Casimir bounds for spins 1/2 and 2 on a 10-site fragment of the face-centred cubic lattice

Sites 1, 2, 3, 4, 6, 7, 8, 9 have spin s = 1/2; sites 5, 10 have spin s = 2. H = Σ J Sᵢ·Sⱼ over 14 bonds:
J = 4 on 1–2, 2–3, 2–4, 3–8, 4–9, 6–7, 7–8, 7–9
J = 3 on 2–5, 7–10
J = 2 on 3–5, 4–5, 8–10, 9–10
Bound E₀, the lowest of its 6400 energies, by splitting H into solvable pieces.

Bounds are rounded outwards (lower ones down, upper ones up). Gaps, the slack and its shares come from the printed numbers.

If H is a sum of pieces, E₀ is at least the sum of their lowest eigenvalues. S(A) sums the spins on the sites A, so S(A)² = Σ s(s+1) + 2Σ Sᵢ·Sⱼ. Two such spins of sizes a and b, coupled to c (written a ⊗ b → c), have S(A)·S(B) = [c(c+1) − a(a+1) − b(b+1)]/2. Images are under the 4 symmetries generated by (3 4)(8 9) and (1 6)(2 7)(3 8)(4 9)(5 10).

Minimizing each bond, E₀ ≥ −8×4×(1/2)×(1/2 + 1) − 2×3×(1/2)×(2 + 1) − 4×2×(1/2)×(2 + 1) = −45. That would need S₂·S(1,3,4,5) = −3×0.75 − 1.5 = −3.75, below its minimum −2.25.

A star is a site with some of its neighbours. A linear program shares the couplings among stars:
  3 S₂·S(1,3,4,5) ≥ −3×(1/2)×(7/2 + 1) = −6.75; likewise S₇·S(6,8,9,10)
  S₂·S(1,3,4) ≥ −(1/2)×(3/2 + 1) = −1.25; likewise S₇·S(6,8,9)
  2 S₃·S(5,8) ≥ −2×(1/2)×(5/2 + 1) = −3.5; likewise S₄·S(5,9), S₈·S(3,10) and S₉·S(4,10)
Pairs in several pieces get their full J: 3 + 1 = 4 on 1–2, 2–3; 2×2 = 4 on 3–8 (and pairs equivalent by symmetry). So E₀ ≥ −2×6.75 − 2×1.25 − 4×3.5 = −30. Triangles such as S(2,3,5)² gain nothing. Bicliques such as S(2,5)·S(3,4) gain nothing.

S(A)², S(B)² and S(A)·S(B) commute, so mixed pieces are solvable too, bonded or not:
  (20/23) S₂·S(1,3,4,5) + (2/23) S(1,3,4,5)² is least at 1/2 ⊗ 5/2 → 2: (20/23)×(−7/4) + (2/23)×(35/4) = −35/46 [2 images]
  (21/23) S(2,3)·S(1,5,8) + (42/23) S(2,3)² is least at 1 ⊗ 3 → 2: (21/23)×(−4) + (42/23)×2 = 0 [4 images]
  −(25/23) S(1,2)·S(3,4) + (25/46) S(1,2)² − (4/23) S(3,4)² is least at 1 ⊗ 1 → 2: −(25/23)×1 + (25/46)×2 − (4/23)×2 = −8/23 [2 images]
  −(5/23) S(1,2)·S(8,9) + (5/46) S(1,2)² is least at 1 ⊗ 1 → 2: −(5/23)×1 + (5/46)×2 = 0 [2 images]
  −(8/23) S(2,7)·S(3,8) + (4/23) S(3,8)² is least at 1 ⊗ 1 → 2: −(8/23)×1 + (4/23)×2 = 0 [2 images]
  (21/23) S₃·S(2,5,8) + (7/92) S(2,5,8)² is least at 1/2 ⊗ 3 → 5/2: (21/23)×(−2) + (7/92)×12 = −21/23 [4 images]
  −(3/23) S₅·S(1,8,9) + (2/23) S(1,8,9)² is least at 2 ⊗ 3/2 → 7/2: −(3/23)×3 + (2/23)×(15/4) = −3/46 [2 images]
  −(1/46) S₅·S(1,8) + (1/46) S(1,8)² is least at 2 ⊗ 1 → 3: −(1/46)×2 + (1/46)×2 = 0 [4 images]
  −(1/2) S₂·S₈ ≥ −(1/2)×(1/2)×(1/2) = −1/8; likewise S₂·S₉, S₃·S₇ and S₄·S₇
Pairs in several pieces get their full J: 25/23 + 2×21/23 + 20/23 + 5/23 = 4 on 1–2; 21/23 + 4/23 − 25/23 = 0 on 1–3; 4/23 − 2×1/46 − 3/23 = 0 on 1–5; 4/23 + 1/23 − 5/23 = 0 on 1–8; 84/23 + 21/23 + 20/23 − 8/23 − 25/23 = 4 on 2–3; 2×21/23 + 20/23 + 2×7/46 = 3 on 2–5; 21/23 + 7/46 − 5/23 − 8/23 − 1/2 = 0 on 2–8; 2×4/23 − 8/23 = 0 on 3–4; 2×21/23 + 4/23 = 2 on 3–5; 4×21/23 + 8/23 = 4 on 3–8; 7/46 − 1/46 − 3/23 = 0 on 3–10 (and pairs equivalent by symmetry). Subtract the squares' s(s+1) terms, (438/23)×(3/4) + (11/23)×6 = 789/46. So E₀ ≥ −2×35/46 − 2×8/23 − 4×21/23 − 2×3/46 − 4×1/8 − 789/46 = −544/23.

Any state's mean energy bounds E₀ from above. A collinear state with 2, 3, 4, 6, 10 down frustrates 2–3, 2–4, 7–8, 7–9 and gives −2×3 − 4×2 − 4×1 + 4×1 = −14. In a coupled state Sᵢ acts as gᵢS(A) (projection theorem), with g = 1 at first. Joining A to B adds the energy K times the product S(A)·S(B), where K = Σ J gᵢgⱼ over the bonds between them:
  Align S(1,5) to 5/2: g = 1/5 for s = 1/2 and 4/5 for s = 2.
  Align S(6,10) to 5/2: g = 1/5 for s = 1/2 and 4/5 for s = 2.
  S(1,5) with S₂, 5/2 ⊗ 1/2 → 2: product (6 − 8.75 − 0.75)/2 = −1.75, K = 4×(1/5) + 3×(4/5) = 3.2, energy −5.6; g scales by (8.75 − 1.75)/6 = 7/6 and −1/6.
  S(6,10) with S₇, 5/2 ⊗ 1/2 → 2: product (6 − 8.75 − 0.75)/2 = −1.75, K = 4×(1/5) + 3×(4/5) = 3.2, energy −5.6; g scales by (8.75 − 1.75)/6 = 7/6 and −1/6.
  S(1,2,5) with S₉, 2 ⊗ 1/2 → 5/2: product (8.75 − 6 − 0.75)/2 = 1, K = 0, energy 0; g scales by (6 + 1)/8.75 = 4/5 and 1/5.
  S₃ with S(6,7,10), 1/2 ⊗ 2 → 5/2: product (8.75 − 0.75 − 6)/2 = 1, K = 0, energy 0; g scales by (0.75 + 1)/8.75 = 1/5 and 4/5.
  S(3,6,7,10) with S₈, 5/2 ⊗ 1/2 → 2: product (6 − 8.75 − 0.75)/2 = −1.75, K = 4×(1/5) + 4×(−2/15) + 2×(56/75) = 1.76, energy −3.08; g scales by (8.75 − 1.75)/6 = 7/6 and −1/6.
  S(1,2,5,9) with S₄, 5/2 ⊗ 1/2 → 2: product (6 − 8.75 − 0.75)/2 = −1.75, K = 4×(−2/15) + 2×(56/75) + 4×(1/5) = 1.76, energy −3.08; g scales by (8.75 − 1.75)/6 = 7/6 and −1/6.
  S(1,2,4,5,9) with S(3,6,7,8,10), 2 ⊗ 2 → 0: product (0 − 6 − 6)/2 = −6, K = 2×4×(−7/45)×(7/30) + 2×2×(7/30)×(196/225) = 196/375, energy −3.136.
So E₀ ≤ −2×5.6 − 2×3.08 − 3.136 = −20.496, with S = 0.

method | certified E₀ | relative gap to −21.903
14 bonds | ≥ −45.000 | 105%
+ 46 stars | ≥ −30.000 | 37%
+ 4 triangles | ≥ −30.000 | 37%
+ 2 bicliques | ≥ −30.000 | 37%
26 pieces as above | ≥ −23.653 | 8.0%
best mixed pieces found (0.4 s) | ≥ −23.611 | 7.8%
SDP, ⟨O†O⟩ ≥ 0 for O linear in the spins (18 moments, <0.1 s) | ≥ −33.501 | 53%
SDP, O quadratic (235 moments, 0.1 s) | ≥ −22.069 | 0.76%
collinear | ≤ −14.000 | 36%
coupled | ≤ −20.496 | 6.4%
diagonalization (blocks ≤ 229, <0.1 s) | −21.904 to −21.903 | 0

Uncertified ⟨Sᵢ·Sⱼ⟩, averaged over images, in the ground state (coupled state in brackets): −0.55 (−0.35) on 1–2, 0.12 (0.23) on 2–3, −0.99 (−1.40) on 2–5, −1.25 (−1.26) on 3–5, −0.42 (−0.35) on 3–8. The last split's slack, −21.903 + 23.653 = 1.75, divides among its pieces by how far their means in that state (from unrounded correlations) exceed their minima:
piece | mean | minimum | share with images
−0.5 S₂·S₈ | 0.04 | −0.125 | 38%
−(25/23) S(1,2)·S(3,4) + (25/46) S(1,2)² − (4/23) S(3,4)² | −0.185 | −8/23 | 19%
(21/23) S(2,3)·S(1,5,8) + (42/23) S(2,3)² | 0.075 | 0 | 17%
−(8/23) S(2,7)·S(3,8) + (4/23) S(3,8)² | 0.089 | 0 | 10%
(21/23) S₃·S(2,5,8) + (7/92) S(2,5,8)² | −0.886 | −21/23 | 6%
(20/23) S₂·S(1,3,4,5) + (2/23) S(1,3,4,5)² | −0.724 | −35/46 | 4%
−(5/23) S(1,2)·S(8,9) + (5/46) S(1,2)² | 0.033 | 0 | 4%
−(3/23) S₅·S(1,8,9) + (2/23) S(1,8,9)² | −0.049 | −3/46 | 2%
−(1/46) S₅·S(1,8) + (1/46) S(1,8)² | 0.0028 | 0 | 1%
Rounding makes the shares total 101%.

Diagonalization finds S = 0 for the ground state. It puts other total spins, led by 1, above −21.764, so at least 0.139 higher.